The three lowest ¹P° levels of Fe²²⁺, by Lehmann's method

Fe²²⁺ has four electrons around a clamped point nucleus of charge Z = 26. In the continuum, H = Σᵢ(pᵢ²/2 − 26/rᵢ) + Σᵢ<ⱼ 1/rᵢⱼ hartree. The sector ¹P° has spin 0, L = 1 and odd parity, with multiplets at E₁ ≤ E₂ ≤ …. Enclose E₁, E₂ and E₃.

Bounds and ranges are rounded outwards (lower ends down, upper ends up), with c and η rounded up. Gaps and the last table's ranges come from the printed numbers.

For a large nuclear charge Z, first-order perturbation theory gives:
order as Z → ∞ | configuration | energy | at Z = 26
1 | 1s²2s2p | −(5/4)Z² + 1.6827Z | −801.25
2 | 87.6% 1s²2s3p, 11.3% 1s²2p3s and 1.1% 1s²2p3d | −(85/72)Z² + 1.3204Z | −763.73
3 | 88.5% 1s²2p3s, 11.5% 1s²2s3p and traces of others | −(85/72)Z² + 1.3837Z | −762.08
4 | 98.9% 1s²2p3d, 0.9% 1s²2s3p and 0.2% 1s²2p3s | −(85/72)Z² + 1.4385Z | −760.65

Lehmann's method needs a proved count of the ¹P° levels below some ρ. Bazley's inequality 1/r₁₂ ≥ P(P r₁₂ P)⁻¹P gives solvable Hamiltonians below H, where P projects on pairs from a set of hydrogenic and compact Slater-type orbitals. All omitted orbitals of each l are lowered to the first of them (marked ≥) and feel no repulsion, so the lowest state that uses one is infinitely degenerate, and caps every bound.
orbitals | states | cap (core + omitted orbitals) | E₁ ≥ | E₂ ≥ | E₃ ≥ | E₄ ≥
no repulsion | – | – | −845 | −798.056 | −798.056 | −798.056
1s–3s, 2p–3p, 3d | 98 | ²S + ≥4p at −760.483 | −809.554 | −770.640 | −769.366 | −768.046
1s–3s, 2p–4p, 3d–4d + 9 compact | 9306 | ²P° + ≥4s at −754.330 | −803.562 | −765.380 | −764.159 | −763.029
1s–3s, 2p–4p, 3d–4d + 14 compact | 25175 | ²P° + ≥4s at −754.146 | −803.161 | −765.088 | −763.735 | −762.761
1s–3s, 2p–5p, 3d–5d + 14 compact | 39408 | ²P° + ≥4s at −754.137 | −803.140 | −765.039 | −763.717 | −762.684

From above, 500 Gaussians exp(−Σ aᵢⱼ rᵢ·rⱼ) times one component of a vector u, with u linear in the rᵢ, projected on ¹P°, give E₁ ≤ −802.3805, E₂ ≤ −764.495 and E₃ ≤ −762.965. E₁ and E₂ are at least 37 apart; E₂ and E₃ are at least 0.77 apart; E₃ and E₄ are at least 0.28 apart. So exactly three levels lie below ρ = −762.684.

If (H − x)(H − ρ)/(H + c) is negative on a j-dimensional trial space, with H + c > 0, at least j levels lie between x and ρ. For normalized Ritz vectors ψᵢ with values Uᵢ, the inverse is needed only on Rᵢ = (H − Uᵢ)ψᵢ, and only from above (Goerisch). Split H into kinetic and potential energy, T + V. In this sector H ≥ −803.14, so a dilation gives 0.82T + V ≥ −803.14/0.82. Hence H + c ≥ 0.18(T + 400) for c = 1052 ≥ 0.18 × 400 + 803.14/0.82. Heat kernels then give a matrix η ≥ ⟨Rᵢ,(T + 400)⁻¹Rⱼ⟩. As (ρ + c)/0.18 ≤ 1610, level i loses about 1610ηᵢᵢ/(ρ − Uᵢ) while that is well below the spacings. Otherwise a higher vector's loss can drag down the levels beneath it. The proved bounds solve the whole 3×3 problem, in ball arithmetic.
25 Gaussians (3.5 s): U = −801.239, −763.085, −761.042. The last isn't below ρ, so this count gives no lower bound.
70 Gaussians (14 s):
  U₁ = −802.263, ‖R₁‖² = 37700, η₁₁ = 0.0942, proved E₁ ≥ −1010
  U₂ = −764.313, ‖R₂‖² = 36600, η₂₂ = 0.109, proved E₂ ≥ −842.4
  U₃ = −762.802, ‖R₃‖² = 37500, η₃₃ = 0.125, proved E₃ ≥ −805.8
200 Gaussians (89 s):
  U₁ = −802.369, ‖R₁‖² = 13600, η₁₁ = 0.0107, proved E₁ ≥ −828.4
  U₂ = −764.483, ‖R₂‖² = 13300, η₂₂ = 0.0113, proved E₂ ≥ −802.8
  U₃ = −762.951, ‖R₃‖² = 13200, η₃₃ = 0.0141, proved E₃ ≥ −774.2
500 Gaussians (570 s):
  U₁ = −802.3805, ‖R₁‖² = 4860, η₁₁ = 8.92×10⁻⁴, proved E₁ ≥ −802.4170
  U₂ = −764.495, ‖R₂‖² = 3950, η₂₂ = 0.00128, proved E₂ ≥ −769.91
  U₃ = −762.965, ‖R₃‖² = 5030, η₃₃ = 0.00125, proved E₃ ≥ −765.63

Lower bounds with 500 Gaussians, and gaps relative to binding energies of about 68.1, 30.2 and 28.6:
method | E₁ | E₂ | E₃
comparison Hamiltonian | −803.140 (1.1%) | −765.039 (1.8%) | −763.717 (2.6%)
Lehmann without the weight 1/(H + c) | −18610 (26000%) | −2946 (7200%) | −919 (546%)
one vector, ρ = the next comparison level | −802.4186 (0.056%) | −767.11 (8.7%) | −769.91 (24%)
one vector, ρ = the bound just proved for the level above | no bound | no bound | −769.91 (24%)
all three vectors together | −802.4170 (0.054%) | −769.91 (18%) | −765.63 (9.3%)
For E₁, moving ρ from −765.039 to −762.684 by including the higher vectors hardly changes the gap.

The ¹P° continuum starts at the lowest ²S level of Fe²³⁺, which a separate calculation puts in [−734.317, −734.315]. The best enclosures follow, with each binding energy also written as 264.5/ν². The last two columns are the trial states', and uncertified.
i | Eᵢ | Eᵢ − E₁ | binding | ν | ⟨Σrᵢ⟩ | repulsion
1 | [−802.4170, −802.3805] | 0 | [68.063, 68.102] | [1.97075, 1.97133] | 0.573 | 41.48
2 | [−765.039, −764.495] | [37.34, 37.93] | [30.17, 30.73] | [2.933, 2.961] | 0.888 | 32.79
3 | [−763.717, −762.965] | [38.66, 39.46] | [28.64, 29.41] | [2.998, 3.039] | 0.893 | 34.20